Magnetization steps of spins 3/2 on a pair of butterflies linked at the wing tips

All 8 sites have spin s = 3/2. H = Σ J Sᵢ·Sⱼ over 12 bonds:
J = 1 on 1–2, 1–3, 1–4, 2–3, 2–4, 3–7, 4–8, 5–6, 5–7, 5–8, 6–7, 6–8
Bound the lowest energy E(S) of each total spin. With M the total Sᶻ, which M are provably the ground state's in H − hM?

Bounds on E(S) are rounded outwards (lower ones down, upper ones up), and the largest ε is rounded up. Gaps, steps and percentages come from the printed numbers.

The polarized state has E(12) = 12×2.25 = 27. A magnon Σ uᵢS⁻ᵢ lowers this by ε if εuᵢ = Σⱼ J sⱼ(uᵢ − uⱼ). Here Σⱼ J sⱼ is 4.5 on every site, which leads to ε(ε − 3)(ε − 6)⁴(ε² − 9ε + 9) = 0. The largest ε is the top root of ε² − 9ε + 9, just under 7.8542. With each spin split into 2s spins 1/2, magnons are bosons whose hard cores and SᶻSᶻ repulsion (J > 0) only raise the energy, so E(12 − k) ≥ 27 − 7.8542k, and ε is the saturation field.

For S = 5, split H − 4M into solvable pieces, whose minima add up to a lower bound. S(A) sums the spins on the sites A, and a ⊗ b → c gives the sizes of two spins and of their sum. M′ is a piece's own M:
  S₃·S₇ − 1.25M′ is least at 3/2 ⊗ 3/2 → 1: −2.75 − 1.25×1 = −4; likewise S₄·S₈
  0.25 S(1,2,3)² − 1.25M′ is least at spin 3/2: 0.25×3.75 − 1.25×(3/2) = −0.9375; likewise S(1,2,4)², S(5,6,7)² and S(5,6,8)²
  0.5 S(1,2)·S(3,4) − 1.5M′ is least at 3 ⊗ 3 → 2: 0.5×(−9) − 1.5×2 = −7.5; likewise S(5,6)·S(7,8)
Bonds in several pieces get their full J: 2×0.5 = 1 on 1–2, 1–3 (and bonds equivalent by symmetry). The pieces' fields total 1.5 + 2×1.25 = 4 on every site. Subtract the squares' s(s+1) terms, 11.25. The sum is −2×4 − 4×0.9375 − 2×7.5 − 11.25 = −38, so at M = S, E(S) ≥ −38 + 4S.

A moment bound minimizes ⟨H⟩ requiring only ⟨O†O⟩ ≥ 0 for spin polynomials O of a given degree (at degree 3, scalars and vectors on connected sites), and that S² acts as S(S+1) in the moments used. From degree 2 it also uses two facts about a sector's lowest state: ⟨[H, Sᵢ·Sⱼ×Sₖ]⟩ = 0, and ⟨[O, [H, O]]⟩ ≥ 0 for O = Σ c Sᵢ·Sⱼ. At S = 5 the sizes are 7 (<0.1 s), 67 (<0.1 s) and 227 (0.1 s) moments. Certified bounds on E(S), with the pieces retuned for each S:
S | multiplets | magnons ≥ | pieces ≥ | degree 1 ≥ | degree 2 ≥ | degree 3 ≥ | trial ≤
11 | 7 | 19.145 | 19.000 | 9.929 | 18.982 | 19.145 | 19.146
10 | 28 | 11.291 | 11.000 | 2.894 | 11.656 | 11.877 | 11.893
9 | 84 | 3.437 | 3.500 | −3.443 | 5.028 | 5.270 | 5.301
8 | 202 | −4.417 | −2.715 | −9.079 | −0.897 | −0.656 | −0.617
7 | 406 | −12.271 | −8.429 | −14.014 | −6.111 | −5.885 | −5.841
6 | 700 | −20.126 | −14.000 | −18.249 | −10.608 | −10.403 | −10.358
5 | 1044 | −27.980 | −18.000 | −21.791 | −14.384 | −14.199 | −14.156
4 | 1351 | −35.834 | −22.000 | −24.654 | −17.440 | −17.273 | −17.235
3 | 1505 | −43.688 | −24.750 | −26.866 | −19.782 | −19.640 | −19.606
2 | 1400 | −51.542 | −27.000 | −28.465 | −21.446 | −21.335 | −21.299
1 | 1000 | −59.397 | −27.000 | −29.496 | −22.494 | −22.419 | −22.362
0 | 364 | −67.251 | −27.000 | −30.001 | −22.991 | −22.943 | −22.867

Relative to the spectrum's width, about 27 + 22.867 = 49.867, the worst gaps to the trial energies are 89% for magnons (at S = 0), 11% for pieces (at S = 2), 18% for degree 1 (at S = 11), 0.56% for degree 2 (at S = 8) and 0.15% for degree 3 (at S = 0).

M = S is lowest wherever its trial energy − hS is below the lower bound − hS′ of every other spin S′. That proves these steps below saturation:
  M = 0 between h = 0 and −22.419 + 22.867 = 0.448
  M = 1 between h = −22.362 + 22.943 = 0.581 and −21.335 + 22.362 = 1.027
  M = 2 between h = −21.299 + 22.419 = 1.12 and −19.64 + 21.299 = 1.659
  M = 3 between h = −19.606 + 21.335 = 1.729 and −17.273 + 19.606 = 2.333
  M = 4 between h = −17.235 + 19.64 = 2.405 and −14.199 + 17.235 = 3.036
  M = 5 between h = −14.156 + 17.273 = 3.117 and −10.403 + 14.156 = 3.753
  M = 6 between h = −10.358 + 14.199 = 3.841 and −5.885 + 10.358 = 4.473
  M = 7 between h = −5.841 + 10.403 = 4.562 and −0.656 + 5.841 = 5.185
  M = 8 between h = −0.617 + 5.885 = 5.268 and 5.27 + 0.617 = 5.887
  M = 9 between h = 5.301 + 0.656 = 5.957 and 11.877 − 5.301 = 6.576
  M = 10 between h = 11.893 − 5.27 = 6.623 and 19.145 − 11.893 = 7.252
  M = 11 between h = 19.146 − 11.877 = 7.269 and 27 − 19.146 = 7.854
The widest of these, at 5/12 of the full M, spans 8.1% of the saturation field.